Model of an ion on its first red and second blue sidebands: third level of a sector

A doublet (σz = ±1, σ₊ = σ₋† = |↑⟩⟨↓|) couples to an untruncated oscillator a. In units of a's quantum,
H = a†a + 0.25σz + (aσ₊ + a†σ₋) + 0.4(a†²σ₊ + a²σ₋).
Enclose the third-lowest eigenvalue E among the states that H connects to |0,↓⟩ (no quanta).

Bounds are rounded outwards (lower ones down, upper ones up). Gaps come from the printed numbers.

aσ₊ annihilates |0,↓⟩, and a†²σ₊ and a†σ₋ alternately generate |0,↓⟩, |2,↑⟩, |3,↓⟩, |5,↑⟩, |6,↓⟩, …. In this chain d(n) = ⟨n|H|n⟩ and β(n) = ⟨n−1|H|n⟩², counting sites from 0.
|3j,↓⟩: d(2j) = 3j − 0.25, β(2j) = 3j.
|3j+2,↑⟩: d(2j+1) = (3j+2) + 0.25 = 3j + 2.25, β(2j+1) = 0.16(3j+2)(3j+1).
Thus d = −0.25, 2.25, 2.75, 5.25, 5.75, 8.25, 8.75, 11.25, … and β = 0, 0.32, 3, 3.2, 6, 8.96, 9, 17.6, ….

For any weight q > 0, a link can lower the energy by at most qψ(n)² + (β/q)ψ(n−1)², by a completed square. So H ≥ diag R, with R(n) = d(n) − q(n) − β(n+1)/q(n+1) and q(0) = 0. For the tail, q(2j) = 0.32(3j) and q(2j+1) = 0.5(3j+2) give
R(2j) = 3j − 0.25 − 0.32(3j) − 0.32(3j+1) = 1.08j − 0.57,
R(2j+1) = 3j + 2.25 − 0.5(3j+2) − 3.125 = 1.5j − 1.875.
Beyond site 11, R(n) ≥ R(12) = 5.91 ≥ x = 2.001, so there the pivots of H − x, eliminated inwards by p(n) = d(n) − x − β(n+1)/p(n+1), are at least q(n). From q(12) = 5.76, rounding down:
p(11): 15.249 − 18/5.76 → 12.124
p(10): 12.749 − 43.52/12.124 → 9.159
p(9): 12.249 − 15/9.159 → 10.611
p(8): 9.749 − 29.12/10.611 → 7.004
p(7): 9.249 − 12/7.004 → 7.535
p(6): 6.749 − 17.6/7.535 → 4.413
p(5): 6.249 − 9/4.413 → 4.209
p(4): 3.749 − 8.96/4.209 → 1.62
p(3): 3.249 − 6/1.62 → −0.455
p(2): 0.749 + 3.2/0.455 → 7.781
p(1): 0.249 − 3/7.781 → −0.137
p(0): −2.251 + 0.32/0.137 → 0.084
With two negative pivots, Sylvester's law of inertia allows at most two levels below x, so E ≥ 2.001.

Cutting the chain after site 11 can only raise each level (Ritz). At x = 2.004, rounding up:
p(11): 15.246 → 15.246
p(10): 12.746 − 43.52/15.246 → 9.892
p(9): 12.246 − 15/9.892 → 10.73
p(8): 9.746 − 29.12/10.73 → 7.033
p(7): 9.246 − 12/7.033 → 7.54
p(6): 6.746 − 17.6/7.54 → 4.412
p(5): 6.246 − 9/4.412 → 4.207
p(4): 3.746 − 8.96/4.207 → 1.617
p(3): 3.246 − 6/1.617 → −0.464
p(2): 0.746 + 3.2/0.464 → 7.643
p(1): 0.246 − 3/7.643 → −0.146
p(0): −2.254 + 0.32/0.146 → −0.062
Three are negative, so E < 2.004.

Likewise, with more digits and enough sites to converge, for levels 1 to 4:
level | uncoupled | lower | upper
1 | −0.25 | −0.4616 | −0.4615
2 | 2.25 | 0.4457 | 0.4458
3 | 2.75 | 2.0024 | 2.0025
4 | 5.25 | 3.5088 | 3.5089
Levels 1 and 2 stay at least 0.907 apart.

Levels 2 to 4 have the mean spacing D ≈ 1.53. Each row is a separate certificate, whose pivots keep more digits than the worked ones.
last site kept | lower (pivots) | upper (chain cut there) | gap/D | time
2 | −0.38 (tail) | 4.29 | 3.1 | 3 ms
4 | 1.12 (tail) | 2.78 | 1.1 | 4 ms
6 | 1.91 | 2.13 | 0.14 | 4 ms
9 | 1.9993 | 2.0045 | 0.0034 | 3 ms
12 | 2.002464 | 2.002507 | 2.8e-5 | 4 ms
15 | 2.002487331 | 2.002487431 | 6.5e-8 | 5 ms
(tail): set by the least R further out.

The uncertified eigenvector's largest weights are 34% on |6,↓⟩, 20% on |2,↑⟩ and 17% on |8,↑⟩, with ⟨a†a⟩ ≈ 5.73 and ⟨σz⟩ ≈ 0.094.